Two-electron density-matrix bounds for the cyclobutenyl radical (C₄H₅), (11e, 11o)

The model geometry is C2v, with these bond lengths in Å: C1–C2, C2–C3 1.39; C1–C4, C3–C4 1.52; C1–H1, C3–H3 1.07; C2–H2 1.08; C4–H4, C4–H5 1.09. Angles: C3–C4–C1 84°, H4–C4–C1 116°, H1–C1–C4 133°. Dihedrals: C3–C4–C1–C2 0°, H4–C4–C1–C2 about 116°, H1–C1–C4–C3 180°, H2–C2–C1–C4 180°. H is the Coulomb Hamiltonian of 11 electrons in the 11 natural orbitals of a ²A₂ CASSCF/def2-SVP solution, with 9 inner orbitals (6 a₁, 1 b₁, 2 b₂) kept full. This finite model is defined by its integrals in double precision, and its lower bounds say nothing about the continuum.

Orbitals (C2v labels; main atomic weights):
1 (a₁): σ(C1–C2, C2–C3); C1/C3 2p 32%, C2 2s 24%, C2 2p 20%
2 (b₂): σ(C1–H1, C3–H3); H1/H3 1s 37%, C1/C3 2s 27%, C1/C3 2p 26%
3 (a₁): σ(C1–H1, C3–H3); C1/C3 2p 44%, H1/H3 1s 39%
4 (b₂): σ(C1–C2, C2–C3); C1/C3 2p 43%, C2 2p 42%
5 (b₁): π(C1–C2, C2–C3); C2 2p 49%, C1/C3 2p 49%
6 (a₂): nonbonding; C1/C3 2p 98%
7 (b₁): π*(C1–C2, C2–C3); C2 2p 50%, C1/C3 2p 48%
8 (a₁): σ*(C–C, C–H); C1/C3 2s 35%, H1/H3 1s 27%, C2 2s 19%
9 (b₂): σ*(C–C, C–H); C1/C3 2s 34%, C2 2p 32%, H1/H3 1s 16%
10 (b₂): σ*(C–C, C–H); C1/C3 2p 46%, H1/H3 1s 36%
11 (a₁): σ*(C–C, C–H); C1/C3 2p 38%, H1/H3 1s 29%

The determinant Φ with occupations |22222100000⟩ and unpaired spins up lies at −154.1510 hartree. E is H's lowest doublet eigenvalue, in millihartree (mEh) from there, and −E will be called the correlation energy. How closely does each positivity condition bound E, and what does it forbid?

Energy bounds are rounded outwards (lower ones down, upper ones up). The gaps and percentages that follow come from the printed numbers, and are rounded down where marked ≥.

⟨H⟩ is linear in the one- and two-electron density matrices (the moments), so its minimum under conditions that every state obeys is a lower bound, here certified in interval arithmetic. The minimizing moments are called the optimum. With annihilators a, occupations n = a†a and their total N, ⟨B†B⟩ ≥ 0 for any linear combination B of monomials aa (D), a†a† (Q) or a†a (G). For aaa (T1) or a†aa (T2), the three-electron terms cancel in ⟨B†B + BB†⟩ ≥ 0. With S_z = S = 1/2, the sum rules are ⟨X(N↑ − 6)⟩ = ⟨X(N↓ − 5)⟩ = ⟨XS₊⟩ = 0 for X = 1 or a†a. They fix 15 ↑↑, 30 ↑↓ and 10 ↓↓ electron pairs, and 10, 30 and 15 hole pairs. The 2,853 distinct moments fill blocks of these sizes.
operators | A₁ | A₂ | B₁ | B₂
D, Q, ΔS_z = 0 | 37 | 24 | 24 | 36
D, Q, ΔS_z = ±1 | 13 | 12 | 12 | 18
G, ΔS_z = 0 | 74 | 48 | 48 | 72
G, ΔS_z = ±1 | 37 | 24 | 24 | 36
T1, ΔS_z = ±1/2 | 160 | 145 | 140 | 160
T1, ΔS_z = ±3/2 | 40 | 45 | 40 | 40
T2, ΔS_z = ±1/2 | 524 | 446 | 442 | 524
T2, ΔS_z = ±3/2 | 160 | 145 | 140 | 160

H couples Φ by V = 106 mEh to a function with occupations |22221110000⟩ that lies Δ = 489 above it, so those two alone reach about Δ/2 − √(V² + Δ²/4) = −22. Full CI (26,064 ²A₂ functions) gives a state Ψ with the leading weights |22222100000⟩ 0.901, |22221110000⟩ 0.038, |22220120000⟩ 0.013, |22211110100⟩ 0.0036, |12221111000⟩ 0.0026, |21122101010⟩ 0.0016 and occupations 1.984, 1.982, 1.981, 1.976, 1.920, 0.999, 0.082, 0.022, 0.022, 0.017, 0.016. Ψ proves E ≤ −130.555 and is numerically exact, so a lower bound's gap to that is its own slack. Among cheaper upper bounds, CISD (272 functions) gives −122.0, CISDT (1,864 functions) gives −126.0 and CISDTQ (6,894 functions) gives −130.357, with excitations counted by orbital occupations.

In the ladder, Pauli caps each spin orbital at one electron. An eigenvalue is the least value of a condition's mean square over B with coefficients of norm 1, and the last column has those below −10⁻⁵ of the next two conditions, at each optimum.
conditions | E ≥ | gap | gap over −E | seconds | eigenvalues
D | −9664 | 9533.445 | 7302% | 7.5 | Q −4.2, G −24
D+Pauli | −7191 | 7060.445 | 5408% | 7.1 | Q −1.0, G −8.7
DQ | −2271 | 2140.445 | 1639% | 6.7 | G −3.7, T1 −0.50
DG | −155.4 | 24.845 | 19% | 8.2 | Q −0.025, T1 −0.026
DQG | −149.71 | 19.155 | 15% | 8.6 | T1 −0.0079, T2 −0.013
DQG+T1 | −136.74 | 6.185 | 4.7% | 15 | T2 −0.0035
DQG+T2 | −131.078 | 0.523 | 0.40% | 122 | T1 −0.00005
DQG+T1+T2 | −131.077 | 0.522 | 0.40% | 134 | –

D alone lets orbital 2 [σ(C1–H1, C3–H3)] hold 4.62 electrons, and Pauli closes 26% of the D gap.

The D+Pauli optimum violates Q, for example on orbitals 3 [σ(C1–H1, C3–H3)] and 6 [nonbonding]. For B = a†₃↑a†₆↑, B†B = (1−n₃↑)(1−n₆↑) = 1 − n₃↑ − n₆↑ + n₃↑n₆↑ has the rounded mean 0.000 in Ψ, but −0.963 in that optimum. In all, Q closes 70% of the D+Pauli gap. Imposing this inequality alone gives E ≥ −7175, or 0.3% of the gain from Q. All of Q on these 2 orbitals gives E ≥ −7147, or 0.9% of that gain.

The DQ optimum violates G, for example on orbitals 1 [σ(C1–C2, C2–C3)], 2, 3 [σ(C1–H1, C3–H3)] and 4 [σ(C1–C2, C2–C3)]. Take B₁ = a†₂↓a₄↓ and B₂ = a†₃↓a₁↓.
rounded mean of | Ψ | DQ
B₁†B₁ = (1−n₂↓)n₄↓ = n₄↓ − n₂↓n₄↓ | 0.010 | 0.020
B₂†B₂ = n₁↓(1−n₃↓) = n₁↓ − n₁↓n₃↓ | 0.010 | −0.047
B₁†B₂ = a†₄↓a₂↓a†₃↓a₁↓ = a†₃↓a†₄↓a₂↓a₁↓ | 0.000 | 0.974
The last column's −0.047 for B₂ is already impossible, and the cross term makes it worse. For B = B₁ − B₂, ⟨B†B⟩ = 0.020 − 0.047 − 2×0.974 = −1.975, against 0.020 in Ψ. In all, G closes 99.1% of the DQ gap. Imposing this 2×2 block alone gains next to nothing. All of G on these 4 orbitals gains next to nothing.

The DG optimum violates Q, for example on orbitals 2, 3 [σ(C1–H1, C3–H3)], 5 [π(C1–C2, C2–C3)], 6 [nonbonding] and 7 [π*(C1–C2, C2–C3)]. Take B₁ = a†₆↓a†₇↑, B₂ = a†₅↓a†₆↑ and B₃ = a†₂↓a†₃↑.
rounded mean of | Ψ | DG
B₁†B₁ = (1−n₆↓)(1−n₇↑) = 1 − n₆↓ − n₇↑ + n₆↓n₇↑ | 0.940 | 0.934
B₂†B₂ = (1−n₅↓)(1−n₆↑) = 1 − n₅↓ − n₆↑ + n₅↓n₆↑ | 0.026 | 0.031
B₃†B₃ = (1−n₂↓)(1−n₃↑) = 1 − n₂↓ − n₃↑ + n₂↓n₃↑ | 0.003 | 0.007
B₁†B₂ = a₇↑a₆↓a†₅↓a†₆↑ = a†₅↓a†₆↑a₇↑a₆↓ | 0.155 | 0.162
B₁†B₃ = a₇↑a₆↓a†₂↓a†₃↑ = a†₂↓a†₃↑a₇↑a₆↓ | −0.012 | −0.059
B₂†B₃ = a₆↑a₅↓a†₂↓a†₃↑ = a†₂↓a†₃↑a₆↑a₅↓ | −0.002 | 0.002
For B = B₁ − 4B₂ + 4B₃, the last column gives ⟨B†B⟩ = 0.934 + 16×0.031 + 16×0.007 − 8×0.162 − 8×0.059 − 32×0.002 = −0.290, against 0.132 in Ψ. In all, Q closes 23% of the DG gap. Imposing this 3×3 block alone gains next to nothing. All of Q on these 5 orbitals gives E ≥ −155.0, or 7.0% of the gain from Q.

The DQG optimum violates T1, for example on orbitals 5 [π(C1–C2, C2–C3)], 6 [nonbonding] and 7 [π*(C1–C2, C2–C3)]. Take B₁ = a₇↓a₆↑a₅↓ and B₂ = a₆↓a₅↓a₅↑ (braces are anticommutators).
rounded mean of | Ψ | DQG
{B₁†, B₁} = n₅↓n₆↑n₇↓ + (1−n₅↓)(1−n₆↑)(1−n₇↓) = 1 − n₅↓ − n₆↑ − n₇↓ + n₅↓n₆↑ + n₅↓n₇↓ + n₆↑n₇↓ | 0.0272 | 0.0271
{B₂†, B₂} = n₅↑n₅↓n₆↓ + (1−n₅↑)(1−n₅↓)(1−n₆↓) | 0.0161 | 0.0131
{B₁†, B₂} = −[n₅↓ + (1−n₅↓)]a†₆↑a†₇↓a₆↓a₅↑ = −a†₆↑a†₇↓a₆↓a₅↑ | −0.0198 | −0.0220
In the last column the cross term's size exceeds the Cauchy–Schwarz limit √(0.0271×0.0131) = 0.0188. For B = B₁ + B₂, ⟨B†B + BB†⟩ = 0.0271 + 0.0131 − 2×0.0220 = −0.0038, against 0.0037 in Ψ. In all, T1 closes 68% of the DQG gap. Imposing this 2×2 block alone gives E ≥ −149.64, or 0.5% of the gain from T1. All of T1 on these 3 orbitals gives E ≥ −149.59, or 0.9% of that gain.

The DQG optimum violates T2, for example on orbitals 5 [π(C1–C2, C2–C3)], 6 [nonbonding], 7 [π*(C1–C2, C2–C3)] and 8, 9 [σ*(C–C, C–H)]. Take B₁ = a†₈↑a₇↓a₅↓ and B₂ = a†₉↑a₆↓a₅↓.
rounded mean of | Ψ | DQG
{B₁†, B₁} = n₅↓n₇↓(1−n₈↑) + (1−n₅↓)(1−n₇↓)n₈↑ = n₈↑ + n₅↓n₇↓ − n₅↓n₈↑ − n₇↓n₈↑ | 0.0023 | 0.0006
{B₂†, B₂} = n₅↓n₆↓(1−n₉↑) + (1−n₅↓)(1−n₆↓)n₉↑ | 0.0037 | 0.0003
{B₁†, B₂} = −[n₅↓ + (1−n₅↓)]a†₇↓a†₉↑a₈↑a₆↓ = −a†₇↓a†₉↑a₈↑a₆↓ | −0.0016 | −0.0037
In the last column the cross term's size exceeds the Cauchy–Schwarz limit √(0.0006×0.0003) = 0.0004. For B = B₁ + B₂, ⟨B†B + BB†⟩ = 0.0006 + 0.0003 − 2×0.0037 = −0.0065, against 0.0028 in Ψ. In all, T2 closes 97% of the DQG gap. Imposing this 2×2 block alone gives E ≥ −149.69, or 0.1% of the gain from T2. All of T2 on these 5 orbitals gives E ≥ −149.54, or 0.9% of that gain.

T2 closes 92% of the DQG+T1 gap. Its eigenvalue −0.0035 at that optimum belongs to B = 0.22 a†₆↓a₉↓a₆↑ + 0.19 a†₁₀↑a₉↑a₄↑ − 0.17 a†₂↓a₃↓a₃↑ + 0.17 a†₇↑a₈↑a₆↑ + 0.17 n₁₀↑a₂↑ + …

The optima's moments, here and above, are uncertified. In this selection, n with no arrow counts both spins, and S is an orbital's spin.
rounded mean of | Ψ | DQG+T1+T2 | DQG+T1 | DQG | DQ
n₁ | 1.984 | 1.984 | 1.983 | 1.980 | 1.126
n₂ | 1.982 | 1.982 | 1.981 | 1.978 | 1.031
n₃ | 1.981 | 1.981 | 1.979 | 1.978 | 1.018
n₄ | 1.976 | 1.976 | 1.970 | 1.972 | 1.095
n₅ | 1.920 | 1.919 | 1.916 | 1.907 | 1.093
n₆ | 0.999 | 0.999 | 1.003 | 1.001 | 1.001
n₇ | 0.082 | 0.082 | 0.086 | 0.094 | 0.908
n₈ | 0.022 | 0.023 | 0.025 | 0.025 | 0.943
n₉ | 0.022 | 0.022 | 0.024 | 0.026 | 0.919
n₁₀ | 0.017 | 0.017 | 0.018 | 0.021 | 0.950
n₁₁ | 0.016 | 0.016 | 0.016 | 0.019 | 0.915
a†₇↑a†₇↓a₅↓a₅↑ | −0.111 | −0.111 | −0.112 | −0.119 | 0.045
a†₉↑a†₉↓a₄↓a₄↑ | −0.036 | −0.037 | −0.040 | −0.044 | −0.120
a†₈↑a†₈↓a₁↓a₁↑ | −0.028 | −0.028 | −0.032 | −0.038 | −0.035
S₆·S₇ | −0.019 | −0.019 | −0.020 | −0.021 | 0.602
S₅·S₆ | −0.019 | −0.019 | −0.020 | −0.021 | 0.344

So −131.077 ≤ E ≤ −130.555. CISD provably holds at least 122.0/149.71 ≥ 81.4% of the correlation energy by DQG, and 122.0/131.077 ≥ 93.0% by DQG+T1+T2.